TE gap above band 1 of a centred rectangular photonic crystal of round holes, with plane group c2mm

Light in the plane of an infinite crystal obeys −∇·(∇H/ε) = (2πν)² H, for the field perpendicular to the plane, where ν is 1 over the vacuum wavelength. The cell is spanned by perpendicular vectors of lengths 1 and 1.5, with the extra translation (1/2, 1/2). With centres in fractional coordinates, ε = 1 in a disc of radius 0.35 centred at (0, 0); and ε = 9 elsewhere. Bound max ν₁(k) and min ν₂(k) over the Brillouin zone.

Bounds, including that on |k|, are rounded outwards (lower ones down, upper ones up). So are the percentages that bound gap/midgap, which come from the printed bounds on ν.

Wave vectors are listed in the reciprocal basis, so exp(2πi G·r) is periodic for integers G = (h, j) with h + j even, and |G|² = h² + (4/9)j². The discs fill f = 2×π×0.35²/1.5 ≈ 0.5131 of the cell. So 1/ε has mean 0.5672 and Fourier coefficients (8/9) × f F S, where F = 2J₁(x)/x at x = 2π|G| × radius, and S is the mean of exp(−2πi G·r) over the centres. These are the first few, with each entry calculated from unrounded values:

G | G² | x | F | S | coefficient
(1, 1) | 13/9 | 2.64 | 0.347 | 1 | 0.1583
(0, 2) | 16/9 | 2.93 | 0.248 | 1 | 0.1132
(2, 0) | 4 | 4.40 | −0.092 | 1 | −0.0419
(1, 3) | 5 | 4.92 | −0.129 | 1 | −0.0588
(2, 2) | 52/9 | 5.29 | −0.131 | 1 | −0.0597
(0, 4) | 64/9 | 5.86 | −0.103 | 1 | −0.0468
(3, 1) | 85/9 | 6.76 | −0.023 | 1 | −0.0105

Write [g] for a function's matrix in the kept plane waves. Ritz's method, with [1/ε], gives upper bounds. By Cauchy–Schwarz, multiplication by a positive g is at least the operator that is [1/g]⁻¹ on those waves and 0 on the rest. Apply that to g = 1/ε − 1/c, with a constant c > 9. The omitted waves then decouple and see ε = c. So replacing [1/ε] by 1/c + [1/g]⁻¹ gives lower bounds, so long as each omitted wave has |k + G|² ≥ cν².

For example, at k = (1/2, 1/2) keep the two waves with |k + G|² = 13/36, the next having 1.25. The better standing wave puts 0.5131 − 0.1781 of its squared gradient in the discs, so its Ritz value is ν² ≈ (13/36)×(0.3350/1 + 0.6650/9), and ν₁ ≤ 0.385. For ν = 0.226, c ≈ 24.47, and the replacement's smaller eigenvalue is 1/c + 1/(0.3350×1.0426 + 0.6650×14.236) ≈ 0.1427, at least ν²/|k|² ≈ 0.1414. So ν₁ ≥ 0.226 there.

Symmetry and time reversal leave 1/4 of the zone, a quadrilateral with corners Γ = (0, 0), (0, 1), (13/18, 0) and (5/18, 1). There |k| ≤ 0.7223, so c = (least omitted |G| − 0.7223)²/0.58², rounded down, serves up to ν = 0.58. The usual inverse rule, [ε]⁻¹, is the limit c → ∞, which has no such guarantee. Where a coarse search puts the edges:

waves | next G² | c | ν₁ at (13/18, 0) | ν₂ at (1/2, 1/2) | ν₂ by the inverse rule | time
19 | 85/9 | 16.4 | [0.281, 0.352] | [0.378, 0.487] | 0.402 | 3 ms
63 | 256/9 | 63.2 | [0.289, 0.308] | [0.402, 0.441] | 0.405 | 7 ms
201 | 85 | 214 | [0.2907, 0.2999] | [0.406, 0.427] | 0.407 | 48 ms
597 | 256 | 693 | [0.2909, 0.2960] | [0.408, 0.420] | 0.408 | 0.6 s

With 597 waves, the symmetry points and corners have:

k | vacuum ν² | ν₁ | ν₂
Γ | 0, 13/9 (×4) | [0.000, 0.001] | [0.543, 0.558]
(1/2, 1/2) | 13/36 (×2) | [0.247, 0.253] | [0.408, 0.420]
(0, 1) | 4/9 (×2) | [0.282, 0.289] | [0.450, 0.463]
(13/18, 0) | 0.52 (×3) | [0.290, 0.296] | [0.434, 0.448]

The quadratic form is convex in k. So on a triangle, the top Ritz value in the centre's lowest state is greatest at a corner, and bounds ν₁ from above. Five triangles give ν₁ ≤ 0.394:

corners | its ν there
Γ, (0, 1), (5/18, 1) | 0.297, 0.360, 0.394
Γ, (13/36, 0), (1/2, 1/2) | 0.185, 0.200, 0.352
Γ, (1/2, 1/2), (5/36, 1/2) | 0.185, 0.351, 0.202
(5/36, 1/2), (1/2, 1/2), (5/18, 1) | 0.258, 0.308, 0.362
(13/36, 0), (13/18, 0), (1/2, 1/2) | 0.258, 0.363, 0.310

For ν₂, take the lower-bound form, replace it by its tangent in k at the centre, and add a large penalty, of rank one, on its own lowest state there. The least eigenvalue is then at most ν₂², and concave in k, so it's least at a corner. Five triangles give ν₂ ≥ 0.346:

corners | its ν there
Γ, (0, 1), (5/18, 1) | 0.514, 0.393, 0.361
Γ, (13/36, 0), (1/4, 1/4) | 0.538, 0.468, 0.484
Γ, (1/2, 1/2), (5/18, 1) | 0.519, 0.352, 0.346
(1/4, 1/4), (13/36, 0), (1/2, 1/2) | 0.483, 0.473, 0.362
(13/36, 0), (13/18, 0), (1/2, 1/2) | 0.458, 0.389, 0.384

Now bisect the worst cell repeatedly, each half keeping its parent's bound if that is better.

triangles | max ν₁ ≤ | min ν₂ ≥ | gap/midgap ≥ | time
2 + 2 | 0.446 | 0.230 | not proved | 0.7 s
5 + 5 | 0.394 | 0.346 | not proved | 1.8 s
20 + 20 | 0.320 | 0.394 | 20.7% | 7.1 s
80 + 80 | 0.297 | 0.407 | 31.2% | 32 s

So 0.297 < ν < 0.407 has no TE mode. Conversely ν₁ ≥ 0.2909 at (13/18, 0) and ν₂ ≤ 0.420 at (1/2, 1/2), which encloses both edges and limits the ratio to 36.4%. Before rounding, the cutoff's uncertainty in those two levels makes up 95% of the enclosures' combined width. The Ritz states of ν₁ at (5/18, 1) and ν₂ at (1/2, 1/2) hold 92% and 51% of their electric energy where ε = 9.

TM modes fill this gap: band 2 runs from below 0.289 at (13/18, 0) to above 0.436 at Γ.

With 299 waves and other sizes:

radius | max ν₁ | min ν₂
0.29 | [0.262, 0.267] | [0.327, 0.340]
0.33 | [0.278, 0.286] | [0.376, 0.393]
0.37 | [0.306, 0.319] | [0.438, 0.457]
0.41 | [0.355, 0.385] | [0.506, 0.524]

Raising ε anywhere lowers every frequency, so 0.319 < ν < 0.376 stays free of TE modes even if each radius errs independently by up to 0.02.